Exactly solvable pieces for the mixed-spin (1, 1/2) Heisenberg model on the line graph of the Cairo pentagonal lattice, J = (1, 1, 1, 1/3)

Spins 1 (A sites) and 1/2 (B sites) sit on the infinite line graph of the Cairo pentagonal lattice (a site on each of its bonds, with two sites joined if those bonds meet). Its 2D cell has ten sites (A1 to A8, B1, B2), and B2(−1,0) is B2 shifted by (−1,0) cells. Each cell's 24 bonds form four symmetry classes:
class 1, J₁ = 1: A1–A5, A1–A8, A2–A3, A2–A6, A3–A4, A4–A6, A5–A7, A7–A8 (making squares)
class 2, J₂ = 1: A1–A7, A2–A4, A3–A6, A5–A8 (making dimers)
class 3, J₃ = 1: A1–B1, A2–B1, A3–B2(−1,0), A4–B1(0,−1), A5–B2, A6–B2, A7–B1(1,0), A8–B2(0,1) (making four-arm stars)
class 4, J₄ = 1/3: A1–A2, A3–A5(−1,0), A4–A7(−1,−1), A6–A8(0,−1) (making dimers)
H = Σ J Sᵢ·Sⱼ counts each bond once, with ħ = 1. Bound the ground-state energy per site, e.

Decimal bounds are rounded outwards (lower ones down, upper ones up). Gaps and percentages come from the printed numbers.

Let cₖ be the mean of ⟨S·S⟩ over class k. The classes have 4/5, 2/5, 4/5 and 2/5 bonds per site, so e = (4/5)c₁ + (2/5)c₂ + (4/5)c₃ + (2/15)c₄. An operator inequality on a small piece, averaged over its symmetry copies, constrains c₁, c₂, c₃ and c₄ in any state. Minimizing e under such constraints gives a lower bound. A piece's sites are numbered as listed, and a sum of spins shares its letter with its quantum number.

Single bonds allow −2 ≤ c₁, c₂, c₄ ≤ 1 for spins 1 and 1 and −1 ≤ c₃ ≤ 1/2 for spins 1/2 and 1, so e ≥ −52/15, with the optimum c = (−2, −2, −1, −2).

Stars.
(a) On the four-arm star {B1, A1, A2, A4(0,1), A7(−1,0)}, K = S₂+S₃+S₄+S₅ and T = S₁+K give S₁·K = (1/2)T(T+1) − (1/2)K(K+1) − 3/8, with minimum −5/2 at (K, T) = (4, 7/2) (next −2 at (3, 5/2), then −3/2 at (2, 3/2)). Its four bonds of class 3 give 4c₃ ≥ −5/2, which the last optimum's −4 violates.
(b) On the four-arm star {A1, B1, A5, A7, A8}, K = S₂+S₃+S₄+S₅ and T = S₁+K give S₁·K = (1/2)T(T+1) − (1/2)K(K+1) − 1, with minimum −9/2 at (K, T) = (7/2, 5/2) (next −7/2 at (5/2, 3/2), then −5/2 at (3/2, 1/2)). Its bonds 1–3, 1–5 (class 1), 1–4 (class 2) and 1–2 (class 3) give 2c₁ + c₂ + c₃ ≥ −9/2, which the last optimum's −7 violates.
(c) On the five-arm star {A1, B1, A2, A5, A7, A8}, K = S₂+…+S₆ and T = S₁+K give S₁·K = (1/2)T(T+1) − (1/2)K(K+1) − 1, with minimum −11/2 at (K, T) = (9/2, 7/2) (next −9/2 at (7/2, 5/2), then −7/2 at (5/2, 3/2)). Its bonds 1–4, 1–6 (class 1), 1–5 (class 2), 1–2 (class 3) and 1–3 (class 4) give 2c₁ + c₂ + c₃ + c₄ ≥ −11/2, which the last optimum's −9 violates.
By (a), (b) and (c), e = (1/10)(4c₃) + (4/15)(2c₁ + c₂ + c₃) + (2/15)(2c₁ + c₂ + c₃ + c₄) ≥ −1/4 − 6/5 − 11/15 = −131/60, now at c = (−1, −15/8, −5/8, −1).

Simplices.
(d) On the triangle {B1, A1, A2}, T = S₁+S₂+S₃ gives S₁·S₂ + S₁·S₃ + S₂·S₃ = (1/2)T(T+1) − 19/8, with minimum −2 at T = 1/2 (next −1/2 at 3/2, then 2 at 5/2). Its bonds 1–2, 1–3 (class 3) and 2–3 (class 4) give 2c₃ + c₄ ≥ −2, which the last optimum's −9/4 violates.
(e) On the tetrahedron {A1, A5, A7, A8}, T = S₁+S₂+S₃+S₄ gives S₁·S₂ + S₁·S₃ + S₁·S₄ + S₂·S₃ + S₂·S₄ + S₃·S₄ = (1/2)T(T+1) − 4, with minimum −4 at T = 0 (next −3 at 1, then −1 at 2). Its bonds 1–2, 1–4, 2–3, 3–4 (class 1) and 1–3, 2–4 (class 2) give 4c₁ + 2c₂ ≥ −4, which the last optimum's −31/4 violates.
By (a), (d) and (e), e = (2/15)(4c₃) + (2/15)(2c₃ + c₄) + (1/5)(4c₁ + 2c₂) ≥ −1/3 − 4/15 − 4/5 = −7/5, now at c = (−1/16, −15/8, −5/8, −3/4).

Complete multipartite pieces gain nothing, as c = (−1/16, −15/8, −5/8, −3/4) still satisfies both inequalities kept for these pieces: 2c₁ + 2c₂ ≥ −6, from equal weights on the square {A1, A5, A7, A8} (opposite corners first); and 4c₁ ≥ −6, from equal weights on the square {A1, A7, A5, A8} (opposite corners first).

Pieces with weighted inner bonds.
(f) On the bow tie {B1, A1, A2, A4(0,1), A7(−1,0)}, K = S₂+S₃, L = S₄+S₅, M = K+L and T = S₁+M give 4S₁·M + S₄·S₅ + S₂·S₃ = 2T(T+1) − 2M(M+1) + (1/2)L(L+1) + (1/2)K(K+1) − 11/2, with minimum −8 at (K, L, M, T) = (1, 1, 2, 3/2), (1, 2, 3, 5/2) and (2, 2, 4, 7/2) (next −7 at (0, 1, 1, 1/2) and (0, 2, 2, 3/2)), up to swapping like groups of sites. Its bonds 1–2, 1–3, 1–4, 1–5 (class 3) and 2–3, 4–5 (class 4), counted with their weights, give 16c₃ + 2c₄ ≥ −8, which the last optimum's −23/2 violates.
(g) On the 6-site piece {A1, B1, A2, A5, A7, A8}, K = S₂+S₃, L = S₄+S₅+S₆, M = K+L and T = S₁+M give 3S₁·M + 3(S₄·S₅ + S₄·S₆ + S₅·S₆) + 2S₂·S₃ = (3/2)T(T+1) − (3/2)M(M+1) + (3/2)L(L+1) + K(K+1) − 59/4, with minimum −31/2 at (K, L, M, T) = (1/2, 1, 3/2, 1/2), (3/2, 0, 3/2, 1/2) and (3/2, 1, 5/2, 3/2) (next −14 at (1/2, 0, 1/2, 1/2)). Its bonds 1–4, 1–6, 4–5, 5–6 (class 1), 1–5, 4–6 (class 2), 1–2, 2–3 (class 3) and 1–3 (class 4), counted with their weights, give 12c₁ + 6c₂ + 5c₃ + 3c₄ ≥ −31/2, which the last optimum's −139/8 violates.
By (e), (f) and (g), e = (3/19)(4c₁ + 2c₂) + (13/285)(16c₃ + 2c₄) + (4/285)(12c₁ + 6c₂ + 5c₃ + 3c₄) ≥ −12/19 − 104/285 − 62/285 = −346/285, now at c = (0, −2, −17/38, −8/19).

Trial states give upper bounds.
Point the spins in a plane, with A1 at 0°, A2 at 90°, A3 at 150°, A4 at 270°, A5 at 240°, A6 at 330°, A7 at 180°, A8 at 60°, B1 at 225°, B2 at 105°, and turn them by 180° and 180° per cell along the two axes. Then c₁ = (1/2)cos 60° + (1/2)cos 120°, c₂ = cos 180°, c₃ = (1/2)cos 135° and c₄ = cos 90°, so e ≤ −0.6828.
Put A3, A5, A6, A8 and B1 down and A1, A2, A4, A7 and B2 up in every cell. Then 8 of 8, 0 of 4, 8 of 8 and 0 of 4 bonds are antiparallel, so c = (−1, 1, −1/2, 1) and e ≤ −2/3 < −0.6666.
On each antiparallel bond, with i up and j down, now apply exp(−2iθ SˣᵢSʸⱼ), and write s = sin θ, u = cos θ. These gates commute, and a partner of spin S shortens a site's mean spin by u^(2S). Summing 2S over a site's partners gives m = 5 (A1, A2, A3, A4, A5, A6, A7, A8) and 8 (B1, B2). With g = uᵐ⁻¹, a gated bond's ⟨S·S⟩ is multiplied by gᵢgⱼ + s(gᵢ + gⱼ), and any other's by u^(2S) for each partner that its ends don't share:
  c₁ = −u⁸ − 2su⁴
  c₂ = u²
  c₃ = −(1/2)u¹¹ − (1/2)su⁴ − (1/2)su⁷
  c₄ = u⁸
At s = 0.22, c ≈ (−1.2184, 0.9516, −0.5727, 0.8200) and e ≤ −0.9429.
Or isolate the bonds {A1, A5} and {A7, A8} and the two-arm stars {A2, B1, A4} and {A6, B2, A3}, repeated in every cell. Rotation-averaged ground states make all other bonds vanish. On {A2, B1, A4}, K = S₂+S₃ and T = S₁+K give S₁·K = (1/2)T(T+1) − (1/2)K(K+1) − 1, with minimum −5/2 at (K, T) = (3/2, 1/2). So e ≤ (−2 × 2 − 2 × 5/2)/10 = −9/10 = −0.9.

Each row keeps the pieces above it, except in the last column. Gaps run from the exact fractions above to the −0.9429 of the gated state, relative to its magnitude.
pieces added | inequalities kept for these pieces (the strongest for each left side) | e ≥ | gap | e ≥ from these and single bonds
single bonds | 8 | −3.4667 | 268% | −3.4667
stars | 20 | −2.1834 | 132% | −2.1834
simplices | 2 | −1.4000 | 48% | −1.6000
complete multipartite pieces | 2 | −1.4000 | 48% | −2.8667
pieces with weighted inner bonds | 119 | −1.2141 | 29% | −1.2141
The last column also rests on:
  6c₁ + 3c₂ ≥ −6, from weights 2 (2–3, 2–4, 3–4) and 1 (1–2, 1–3, 1–4) on the tetrahedron {A1, A5, A7, A8}
  for simplices, e = (8/15)c₃ + (2/15)(2c₃ + c₄) + (1/5)(4c₁ + 2c₂) ≥ −8/15 − 4/15 − 4/5 = −8/5
  for complete multipartite pieces, e = (4/5)c₃ + (2/15)c₄ + (1/5)(2c₁ + 2c₂) + (1/10)(4c₁) ≥ −4/5 − 4/15 − 6/5 − 3/5 = −43/15
  for pieces with weighted inner bonds, e = (2/19)(6c₁ + 3c₂) + (13/285)(16c₃ + 2c₄) + (4/285)(12c₁ + 6c₂ + 5c₃ + 3c₄) ≥ −12/19 − 104/285 − 62/285 = −346/285
Of the inequalities kept in all rows together, 133 aren't printed above, as no bound in the table needs them.

So −1.2141 ≤ e ≤ −0.9429. The gated state leaves slack 1.0296 in (e), 0.4768 in (f) and 6.1853 in (g). Multiplied by 3/19, 13/285 and 4/285, that is 60%, 8% and 32% of the gap of 0.2712. With e ≤ −0.9429, single bonds and the lettered inequalities force −1.500 ≤ c₁ ≤ 0.377; −0.625 ≤ c₃ ≤ 0.022; c₄ ≥ −1.857.

Varying J₃ alone also uses:
  4c₁ + 2c₂ + c₄ ≥ −5, from weights 1 (1–2, 1–3, 1–4, 1–5, 3–4, 3–5, 4–5) on the 5-site piece {A1, A2, A5, A7, A8}
  6c₁ + 3c₂ + 2c₃ ≥ −7, from weights 2 (1–2, 1–3, 1–4, 1–5) and 1 (3–4, 3–5, 4–5) on the 5-site piece {A1, B1, A5, A7, A8}
The bound is then a broken line:
J₃ | optimal c | e ≥
0 to 5/18 | (0, −2, −1/10, −1) | −14/15 − (2/25)J₃
5/18 to 4/3 | (0, −2, −17/38, −8/19) | −244/285 − (34/95)J₃
4/3 to 5/3 | (0, −2, −1/2, 0) | −4/5 − (2/5)J₃
5/3 to 2 | (−1/48, −15/8, −5/8, 1) | −19/30 − (1/2)J₃